The hyperfine ground state of a trapped electron with 38 nuclei

A spin 1/2, S₁, has H = Σ A S₁·I (model values, MHz) with 6 × ¹⁹F (I = 1/2, A = 60), 8 × ²³Na (I = 3/2, A = 50), 12 × ³⁹K (I = 3/2, A = 20) and 12 × ²³Na (I = 3/2, A = 12). Bound the lowest energy E₀.

Bounds are rounded outwards (lower ones down, upper ones up), term by term in the sums for δ. Errors come from the printed bounds.

E₀ is at least the sum of the minima of H's parts, and for spins a ≤ b a dot product lies between −a(b+1) and ab. Nucleus by nucleus, E₀ ≥ −6×60×(1/2)×(1/2 + 1) − 8×50×(1/2)×(3/2 + 1) − 12×20×(1/2)×(3/2 + 1) − 12×12×(1/2)×(3/2 + 1) = −1250.

Call the groups' total spins S₂ to S₅. A star of bonds has no sign problem, so by Perron–Frobenius the ground state has each at its largest size, K = 6×1/2 = 3 for S₂, 8×3/2 = 12 for S₃, 12×3/2 = 18 for S₄ and 12×3/2 = 18 for S₅. Lieb–Mattis gives its total spin, S = |3 + 12 + 18 + 18 − 1/2| = 101/2. The collinear state gives E₀ ≤ −(1/2)×(60×3 + 50×12 + 20×18 + 12×18) = −678, and group by group E₀ ≥ −60×(1/2)×(3 + 1) − 50×(1/2)×(12 + 1) − 20×(1/2)×(18 + 1) − 12×(1/2)×(18 + 1) = −749.

Slice the couplings into nested layers, each with one coupling to a sum of spins S(…):
  10 S₁·S₂ ≥ −10×(1/2)×(3 + 1) = −20
  30 S₁·S(2,3) ≥ −30×(1/2)×(15 + 1) = −240
  8 S₁·S(2,3,4) ≥ −8×(1/2)×(33 + 1) = −136
  12 S₁·S(2,3,4,5) ≥ −12×(1/2)×(51 + 1) = −312
So E₀ ≥ −708.

For spin 1/2 and A > 0 the ground state has every group up and the central spin down, mixed with single flip-flops. Its energy is −ΣAK/2 − δ, where the secular equation reads δ = Σ A²K/(2ΣAK + 2δ − A). Here 2ΣAK = 2712 and A²K = 60²×3 = 10800, 50²×12 = 30000, 20²×18 = 7200, 12²×18 = 2592. The right side falls with δ, so upper and lower bounds alternate, starting from half the largest A:
  δ ≤ 30 gives δ ≥ 10800/2712 + 30000/2722 + 7200/2752 + 2592/2760 ≥ 3.98 + 11.02 + 2.61 + 0.93 = 18.54
  δ ≥ 18.54 gives δ ≤ 10800/2689.08 + 30000/2699.08 + 7200/2729.08 + 2592/2737.08 ≤ 4.02 + 11.12 + 2.64 + 0.95 = 18.73
  δ ≤ 18.73 gives δ ≥ 10800/2689.46 + 30000/2699.46 + 7200/2729.46 + 2592/2737.46 ≥ 4.015 + 11.113 + 2.637 + 0.946 = 18.711
  δ ≥ 18.711 gives δ ≤ 10800/2689.422 + 30000/2699.422 + 7200/2729.422 + 2592/2737.422 ≤ 4.016 + 11.114 + 2.638 + 0.947 = 18.715
So E₀ ≥ −(2712/4 + 18.715) = −696.715, and E₀ ≤ −696.711.

From above, couple spins of sizes a and b to c (a ⊗ b → c), step by step. In a coupled state Sᵢ acts as gᵢS(X) (projection theorem), with g = 1 at first. Joining X to Y adds the energy G times the product S(X)·S(Y), where G = Σ A gᵢgⱼ over the bonds between them:
  Align S(2,3,4) to 33: g = 1/11 for spin 3, 4/11 for spin 12 and 6/11 for spin 18.
  S₁ with S(2,3,4), 1/2 ⊗ 33 → 65/2: product (1088.75 − 0.75 − 1122)/2 = −17, G = 60×(1/11) + 50×(4/11) + 20×(6/11) = 380/11, energy −6460/11; g scales by (0.75 − 17)/1088.75 = −1/67 and 68/67.
  S(1,2,3,4) with S₅, 65/2 ⊗ 18 → 101/2: product (2600.75 − 1088.75 − 342)/2 = 585, G = 12×(−1/67) = −12/67, energy −7020/67.
So E₀ ≤ −6460/11 − 7020/67 < −692.04, with S = 101/2.

Diagonalizing 5 states certifies −696.7140 ≤ E₀ ≤ −696.7139 MHz. Measured from the upper end, and relative to the 18.7139 that it gains below the collinear state, the errors are 2957% for nuclei, 279% for groups, 60% for layers, <0.01% for δ's lower bound on E₀ and 25% for the coupled state. At total Sᶻ = 101/2, ⟨Sᶻ⟩ ≈ −0.486 for S₁, 2.997 for S₂, 11.992 for S₃, 17.998 for S₄ and 17.999 for S₅.